Ising triangular-lattice fragment of five spins with a staggered mode

With Pauli matrices X, Y, Z, and no cut-off on the quanta, whose energy is the unit,
H = h + a†a + gV(a + a†), g = 0.5,
h = Z₁ + Z₂ + Z₃ + Z₄ + Z₅ + Z₁Z₂ + Z₂Z₃ + Z₂Z₄ + Z₂Z₅ + Z₃Z₄ + Z₄Z₅,
V = X₁ − X₂ + X₃ + X₄ + X₅.
Enclose the lowest energy E.

Bounds, which may include a small safety margin, are rounded outwards (lower ones down, upper ones up). Gaps come from the printed numbers.

h has the lowest level −5.000. With |A|² = A†A, dropping |a + gV|² leaves h − 0.25V² ≥ −7.849, where
V² = 5 − 2(X₁X₂ − X₁X₃ − X₁X₄ − X₁X₅ + X₂X₃ + X₂X₄ + X₂X₅ − X₃X₄ − X₃X₅ − X₄X₅).
The bound ignores the commutators
C = [h, V] = 2i(Y₁ − Y₂ + Y₃ + Y₄ + Y₅) + 2i(Y₁Z₂ − Z₁Y₂ − Y₂Z₃ + Z₂Y₃ − Y₂Z₄ + Z₂Y₄ − Y₂Z₅ + Z₂Y₅ + Y₃Z₄ + Z₃Y₄ + Y₄Z₅ + Z₄Y₅),
D = [V, C] = −4(Z₁ + Z₂ + Z₃ + Z₄ + Z₅) − 8(Y₁Y₂ + Z₁Z₂ + Y₂Y₃ + Z₂Z₃ + Y₂Y₄ + Z₂Z₄ + Y₂Y₅ + Z₂Z₅ − Y₃Y₄ + Z₃Z₄ − Y₄Y₅ + Z₄Z₅),
C†C = 68 + 8Z₁ + 32Z₂ + 16(Z₃ + Z₅) + 24Z₄ − 8(X₁X₂ + Y₁Y₂ − Z₁Z₃ − Z₁Z₄ − Z₁Z₅ + X₂X₃ − Z₂Z₃ + X₂X₄ + X₂X₅ − Z₂Z₅ − X₃X₄ − Z₃Z₄ − X₄X₅ − Z₄Z₅) + 16(Y₁Y₃ + Y₁Y₄ + Y₁Y₅ − Y₂Y₃ + Z₂Z₄ − Y₂Y₅ + Y₃Y₄ + Z₃Z₅ + Y₄Y₅) − 24(Y₂Y₄ − Y₃Y₅) − 8(Y₁Y₂Z₃ + Z₁Y₂Y₃ + Y₁Y₂Z₄ + Z₁Y₂Y₄ + Y₁Y₂Z₅ + Z₁Y₂Y₅ − Y₁Y₃Z₄ − Y₁Z₃Y₄ − Y₁Y₄Z₅ − Y₁Z₄Y₅ + Y₂Y₃Z₅ + Y₂Z₃Y₅ − Y₃Y₄Z₅ − Z₃Y₄Y₅) + 16(Y₁Z₂Y₃ + Y₁Z₂Y₄ + Y₁Z₂Y₅ − Y₂Y₃Z₄ − Y₂Z₃Y₄ + Z₂Y₃Y₄ + Z₂Y₃Y₅ − Y₂Y₄Z₅ − Y₂Z₄Y₅ + Z₂Y₄Y₅ + Y₃Z₄Y₅) + 8(Y₁Z₂Y₃Z₄ + Y₁Z₂Z₃Y₄ − Z₁Y₂Y₃Z₄ − Z₁Y₂Z₃Y₄ + Y₁Z₂Y₄Z₅ + Y₁Z₂Z₄Y₅ − Z₁Y₂Y₄Z₅ − Z₁Y₂Z₄Y₅ − Y₂Y₃Z₄Z₅ − Y₂Z₃Z₄Y₅ + Z₂Y₃Y₄Z₅ + Z₂Z₃Y₄Y₅) − 16(Y₂Z₃Y₄Z₅ − Z₂Y₃Z₄Y₅).

Eigenstates have ⟨[H, Va]⟩ = ⟨(C − V)a − gV²⟩ = 0. Adding cg times this and its adjoint turns the square into |a + g(1 − c)V − gcC|², and leaves h − g²[(1 + c²)V² − c(1 − c)D + c²C†C]. Its lowest level, a lower bound on E for any c, is at least −7.696 at c = 0.02, −7.632 at 0.03, −7.533 at 0.05, −7.547 at 0.1 and −7.879 at 0.15 (near the best of eleven values tried, 10 ms in all). For c = 0.05 the operator is
h − 0.250625V² + 0.011875D − 0.000625C†C.

The adiabatic bound works with the coordinate q = (a + a†)/2 instead. The zero-point energy of an oscillator of frequency κ gives a†a ≥ (1 − κ²)q² − (1 − κ)/2, and what is left can be minimized at each q. The lowest level of h + qV is concave in q, so it lies above its chords, and its slope is at most 5 in size. At q = 0, ±0.4, …, ±3.2 it is at least −5.001, −5.593, −6.56, −7.887, −9.49, −11.246, −13.081, −14.961, −16.867. With κ = 0.05 the worst piece is −2.071 − 4.5875q + 0.9975q² − 0.475, at q ≈ 2.299, so E ≥ −7.821. A finer and wider grid gives −7.816 at κ = 0.05, and a coherent state at q = 2.3 gives E ≤ −7.326.

Ritz gives −5.473 with 1 quantum, −5.845 with 2, −6.482 with 4, −7.178 with 8 and −7.36521 with 16. From below, E ≥ x if every 32×32 pivot Fₙ = h + n − x − (n + 1)g²VFₙ₊₁⁻¹V is positive, where a completed square shows Fₙ ≥ n/2 for large n. With that and Ritz at 40 quanta, E is in [−7.3657308, −7.3657307] (90 ms). Relative to the shift from h's level (≈ 2.37) the gaps are 20% (square), 7.1% (commutator) and 19% (adiabatic).

uncertified means | h | V² | D | C†C
lowest level at c = 0 | −2.95 | 19.61 | 34.34 | 81.42
at c = 0.05 | −2.61 | 20.81 | 29.24 | 79.84
Ritz state, with ⟨a†a⟩ ≈ 5.2 | −2.08 | 22.06 | 20.26 | 103.50

As g varies, with the lower bounds on the left:
g | square | commutator (c) | adiabatic (κ) | E | coherent state
0.125 | −5.081 | −5.048 (0.15) | −5.153 (0.82) | [−5.033, −5.032] | −5.016
0.25 | −5.365 | −5.222 (0.15) | −5.384 (0.55) | [−5.157, −5.156] | −5.090
0.375 | −6.075 | −5.763 (0.1) | −5.877 (0.15) | [−5.570, −5.569] | −5.421
0.5 | −7.849 | −7.533 (0.05) | −7.816 (0.05) | [−7.366, −7.365] | −7.326
0.75 | −14.880 | −14.690 (0.03) | −15.124 (0) | [−14.631, −14.630] | −14.619
1 | −25.498 | −25.378 (0.02) | −25.846 (0) | [−25.348, −25.347] | −25.344